Completing the square for a quadratic potential with a 1/r⁴ core in two dimensions

(a) A particle in two dimensions has H = −∇² + V with V = r²/4 + 1/(2r⁴) (ħ²/2m = 1). E₀ is its lowest energy. Bound E₀ from below by factorizing H, and from above by a trial state.
(b) As in (a), with V = r² + 1/(2r⁴).
(c) As in (a), with V = 9r² + 1/(2r⁴).

Bounds are rounded outwards (lower ones down, upper ones up). Gaps, and the percentages by which bounds miss, come from the rounded numbers as printed.

(a) The ground state has no node, so work among radial states. Here ∇²ψ = ψ″ + ψ′/r, with weight r.

For real W(r), integrating ‖ψ′ + Wψ‖² by parts gives H = A†A + U, with A = d/dr + W and U = V + div W − W², where div W = W′ + W/r (it is enough to treat ψ that vanish near r = 0). As A†A ≥ 0, E₀ ≥ inf U, and a number lies under U if the difference can be written with no negative term.

With W = ar, U = (1/4 − a²)r² + 2a + 1/(2r⁴), and inf U is largest near a = 0.419. For W = r/2,
  div W = 1 and W² = r²/4
  U = 1 + 1/(2r⁴)
  r⁴(U − 1) = 1/2 ≥ 0
so E₀ ≥ 1.

With W = b + a/r, U = r²/4 − b² + (b − 2ab)/r − a²/r² + 1/(2r⁴), and inf U is largest near a = −2.31 and b = 1.61. For W = 3/2 − 13/(6r),
  div W = 3/(2r) and W² = 9/4 − 13/(2r) + 169/(36r²)
  U = r²/4 − 9/4 + 8/r − 169/(36r²) + 1/(2r⁴)
  r⁴(U − 19/12) = r⁶/4 − 23r⁴/6 + 8r³ − 169r²/36 + 1/2 = (r − 2/3)²[(r − 11/6)²(r²/4 + 5r/4 + 17/144) + (1/8)(r − 7/3)² + 53/1728] + 5r/81 + 11/1458 ≥ 0
so E₀ ≥ 19/12 > 1.583.

Upper bound. The mean energy of any trial state is at least E₀. Take ψ = φ = r^(13/4) e^(−9r/4), so that ψ′/φ = 13/(4r) − 9/4. Averaging over the normalized φ², ⟨rⁿ⁺¹⟩/⟨rⁿ⟩ = (2n + 17)/9, so ⟨1/r⁴⟩ = 243/715, ⟨1/r²⟩ = 27/65, ⟨1/r⟩ = 3/5 and ⟨r²⟩ = 323/81. Then
  kinetic = ⟨81/16 − 117/(8r) + 169/(16r²)⟩ = 81/16 − 351/40 + 351/80 = 27/40
  potential = ⟨r²/4 + 1/(2r⁴)⟩ = 323/324 + 243/1430 = 270311/231660
and E₀ ≤ 27/40 + 270311/231660 < 1.842.

So 1.583 ≤ E₀ ≤ 1.842, a gap of 21% of the zero-point energy (1.23). Numerically (uncertified) E₀ ≈ 1.8212. On the same scale the lower bounds 1.000 and 1.583 miss it by 67% and 19%, and the upper by 1.7%. In the numerical state, and for the last W, ⟨A†A⟩ makes up 20% of E₀ − 19/12 and ⟨U − 19/12⟩ the other 80%.

(b) With W = ar, U = (1 − a²)r² + 2a + 1/(2r⁴), and inf U is largest near a = 0.754. For W = r/2,
  div W = 1 and W² = r²/4
  U = 3r²/4 + 1 + 1/(2r⁴)
  r⁴(U − 17/8) = 3r⁶/4 − 9r⁴/8 + 1/2 = (r² − 1)²(3r²/4 + 3/8) + 1/8 ≥ 0
so E₀ ≥ 17/8 = 2.125.

With W = b + a/r, U = r² − b² + (b − 2ab)/r − a²/r² + 1/(2r⁴), and inf U is largest near a = −2.81 and b = 2.52. For W = 5/2 − 11/(4r),
  div W = 5/(2r) and W² = 25/4 − 55/(4r) + 121/(16r²)
  U = r² − 25/4 + 65/(4r) − 121/(16r²) + 1/(2r⁴)
  r⁴(U − 257/72) = r⁶ − 707r⁴/72 + 65r³/4 − 121r²/16 + 1/2 = (r − 3/2)²[(r − 1/2)²(r² + 4r + 27/40) + (1/180)(r − 3)²] + 1/128 ≥ 0
so E₀ ≥ 257/72 > 3.569.

Upper bound. Take ψ = φ = r^(11/3) e^(−10r/3), so that ψ′/φ = 11/(3r) − 10/3. Averaging over the normalized φ², ⟨rⁿ⁺¹⟩/⟨rⁿ⟩ = (3n + 28)/20, so ⟨1/r⁴⟩ = 200/209, ⟨1/r²⟩ = 8/11, ⟨1/r⟩ = 4/5 and ⟨r²⟩ = 217/100. Then
  kinetic = ⟨100/9 − 220/(9r) + 121/(9r²)⟩ = 100/9 − 176/9 + 88/9 = 4/3
  potential = ⟨r² + 1/(2r⁴)⟩ = 217/100 + 100/209 = 55353/20900
and E₀ ≤ 4/3 + 55353/20900 < 3.982.

So 3.569 ≤ E₀ ≤ 3.982, a gap of 17% of the zero-point energy (2.45). Numerically (uncertified) E₀ ≈ 3.9538. On the same scale the lower bounds 2.125 and 3.569 miss it by 75% and 16%, and the upper by 1.2%. In the numerical state, and for the last W, ⟨A†A⟩ makes up 15% of E₀ − 257/72 and ⟨U − 257/72⟩ the other 85%.

(c) With W = ar, U = (9 − a²)r² + 2a + 1/(2r⁴), and inf U is largest near a = 1.79. For W = 2r,
  div W = 4 and W² = 4r²
  U = 5r² + 4 + 1/(2r⁴)
  r⁴(U − 67/8) = 5r⁶ − 35r⁴/8 + 1/2 = (r² − 7/12)²(5r² + 35/24) + 13/3456 ≥ 0
so E₀ ≥ 67/8 > 8.37.

With W = b + a/r, U = 9r² − b² + (b − 2ab)/r − a²/r² + 1/(2r⁴), and inf U is largest near a = −3.88 and b = 5.14. For W = 61/12 − 23/(6r),
  div W = 61/(12r) and W² = 3721/144 − 1403/(36r) + 529/(36r²)
  U = 9r² − 3721/144 + 793/(18r) − 529/(36r²) + 1/(2r⁴)
  r⁴(U − 129/10) = 9r⁶ − 27893r⁴/720 + 793r³/18 − 529r²/36 + 1/2 = (r − 2/5)²[(r − 19/20)²(9r² + 832492r/34295 + 3728/1083) + 1753r³/68590 + 17723r²/129960] + 83r/3125 + 11/3750 ≥ 0
so E₀ ≥ 129/10 = 12.9.

Upper bound. Take ψ = φ = r^(9/2) e^(−6r), so that ψ′/φ = 9/(2r) − 6. Averaging over the normalized φ², ⟨rⁿ⁺¹⟩/⟨rⁿ⟩ = (n + 11)/12, so ⟨1/r⁴⟩ = 144/35, ⟨1/r²⟩ = 8/5, ⟨1/r⟩ = 6/5 and ⟨r²⟩ = 11/12. Then
  kinetic = ⟨36 − 54/r + 81/(4r²)⟩ = 36 − 324/5 + 162/5 = 18/5
  potential = ⟨9r² + 1/(2r⁴)⟩ = 33/4 + 72/35 = 1443/140
and E₀ ≤ 18/5 + 1443/140 = 1947/140 < 13.91.

So 12.90 ≤ E₀ ≤ 13.91, a gap of 14% of the zero-point energy (7.37). Numerically (uncertified) E₀ ≈ 13.856. On the same scale the lower bounds 8.37 and 12.90 miss it by 74% and 13%, and the upper by 0.73%. In the numerical state, and for the last W, ⟨A†A⟩ makes up 13% of E₀ − 129/10 and ⟨U − 129/10⟩ the other 87%.